The scattering length of the potential e^(−r) + 10e^(−3r) in the s wave, bounded by its Born series

In the continuum in three dimensions, H = −∇² + g v(r) (ħ = 1, mass ½), with v(r) = e^(−r) + 10e^(−3r). At zero energy and ℓ = 0 the radial function R approaches 1 − a/r. How tightly do N Born terms confine a at g = −0.44 and g = 4, and what changes with v multiplied by e^(−r)?

Bounds are rounded outwards (lower ones down, upper ones up), as is the limit on the eigenvalues x, but coefficients in formulas go to the nearest. Percentages, except shares of μ, come from the printed numbers.

Expand r R = Σ(−g)ⁿfₙ from the free solution f₀ = r. Later orders are bounded and solve −fₙ₊₁″ = v fₙ with fₙ₊₁(0) = 0. Then a = m₀g − m₁g² + m₂g³ − …, with mₙ = fₙ₊₁(∞).

v f₀ = r e^(−r) + 10r e^(−3r)
f₁ = 74/27 − (2 + r)e^(−r) − (20/27 + 10r/9)e^(−3r)
m₀ = 74/27 ≈ 2.740741
v f₁ = 74e^(−r)/27 − (2 + r)e^(−2r) + 740e^(−3r)/27 − (560/27 + 100r/9)e^(−4r) − (200/27 + 100r/9)e^(−6r)
f₂ = 5995/1944 − 74e^(−r)/27 + (3/4 + r/4)e^(−2r) − 740e^(−3r)/243 + (355/216 + 25r/36)e^(−4r) + (25/81 + 25r/81)e^(−6r)
m₁ = 5995/1944 ≈ 3.083848
m₂ ≈ 4.025238, m₃ ≈ 5.396717, m₄ ≈ 7.276653, m₅ ≈ 9.823937, m₆ ≈ 13.26679

These are moments of a positive measure μ on the eigenvalues x of the Birman–Schwinger kernel K = √v (−∇²)⁻¹ √v, and a = ∫ g dμ/(1 + gx). Here Tr K = 19/9 ≈ 2.1111 and Tr K² = 158/81 ≈ 1.9506, which exceeds each x², so 0 < x < 1/0.71. For g > −0.71, Jensen's inequality for dμ shows that (74g/27)/(1 + 5995g/5328) is below a for repulsion and above it for attraction. For x dμ it gives a ≤ 74g/27 − (5995g²/1944)/(1 + 1.30526g). For (1 − 0.71x)dμ, whose mean is (m₁ − 0.71m₂)/(m₀ − 0.71m₁) ≈ 0.409878, it gives a ≥ 0.777460g/(1 + 0.409878g) + 1.96328g/(1 + 100g/71). With m₀m₂ − m₁² ≈ 1.5220, m₀m₃ − m₁m₂ ≈ 2.3778 and m₁m₃ − m₂² ≈ 0.44011, the two-point Gauss rule sharpens the first formula to (74g/27 + 1.19789g²)/(1 + 1.56226g + 0.289164g²). Decimals are shown rounded, while these formulas, the Born sums and the bounds use unrounded ones. The tables use such rules for N moments, fixing nodes at the ends of the range as needed (Radau, Lobatto), and gaps are relative to a as found by direct integration.

At g = −0.44 the sector has no bound state, since 0.44 < 0.71:
N | Born sum | lower | upper | gap
1 | −1.206 | −3.18 | −1.20 | 75%
2 | −1.803 | −2.78 | −2.38 | 15%
3 | −2.146 | −2.689 | −2.608 | 3.1%
4 | −2.348 | −2.662 | −2.6425 | 0.74%
5 | −2.468 | −2.6455 | −2.643745 | 0.066%
6 | −2.539 | −2.643883 | −2.6438006 | 0.0031%
Direct integration (uncertified) gives −2.6438017, so the four-term sum misses by 11% and the Gauss rule by 0.049%.

At g = 4 the series diverges, its radius being below m₀/m₁ ≈ 0.8887:
N | Born sum | lower | upper | gap
1 | 10.96 | 1.65 | 10.97 | 361%
2 | −38.38 | 1.99 | 3.53 | 60%
3 | 219.2 | 2.36 | 3.04 | 26%
4 | −1162 | 2.537 | 2.84 | 12%
5 | 6289 | 2.548 | 2.598 | 1.9%
6 | −33950 | 2.5825 | 2.595 | 0.48%
7 | 183400 | 2.5828 | 2.58416 | 0.053%
Direct integration (uncertified) gives 2.58393, so the upper bound has 85% of the slack at N = 4.

With v multiplied by e^(−r):
v f₀ = r e^(−2r) + 10r e^(−4r)
f₁ = 9/16 − (1/4 + r/4)e^(−2r) − (5/16 + 5r/8)e^(−4r)
m₀ = 9/16 = 0.5625
v f₁ = 9e^(−2r)/16 + (43/8 − r/4)e^(−4r) − (45/16 + 25r/8)e^(−6r) − (25/8 + 25r/4)e^(−8r)
f₂ = 7975/27648 − 9e^(−2r)/64 − (21/64 − r/64)e^(−4r) + (185/1728 + 25r/288)e^(−6r) + (75/1024 + 25r/256)e^(−8r)
m₁ = 7975/27648 ≈ 0.2884476
v f₂ = 7975e^(−2r)/27648 + 37931e^(−4r)/13824 − (111/64 − r/64)e^(−6r) − (5485/1728 − 35r/144)e^(−8r) + (31625/27648 + 2225r/2304)e^(−10r) + (375/512 + 125r/128)e^(−12r)
f₃ = 30691/184320 − 7975e^(−2r)/110592 − 37931e^(−4r)/221184 + (83/1728 − r/2304)e^(−6r) + (1345/27648 − 35r/9216)e^(−8r) − (7393/552960 + 89r/9216)e^(−10r) − (1375/221184 + 125r/18432)e^(−12r)
m₂ = 30691/184320 ≈ 0.1665093
m₃ ≈ 0.09778595
Now Tr K = 7/8 = 0.875 and Tr K² = 421/1152 ≈ 0.36545, so 0 < x < 1/1.65. For g > −1.65, 0.117178g/(1 + 151591g/957300) + 0.445322g/(1 + 20g/33) ≤ a ≤ 9g/16 − (7975g²/27648)/(1 + 92073g/159500). At g = −0.44 that is −0.32262 ≤ a ≤ −0.32235, around the integrated −0.3224752, a gap of 0.084% instead of 3.1%. The Gauss rule (9g/16 + 0.0866815g²)/(1 + 0.666896g + 0.0459650g²) gives a ≤ −0.3224736. Numerically, the largest x is 1/1.696 instead of 1/0.7404, and its share of μ 85% instead of 80%.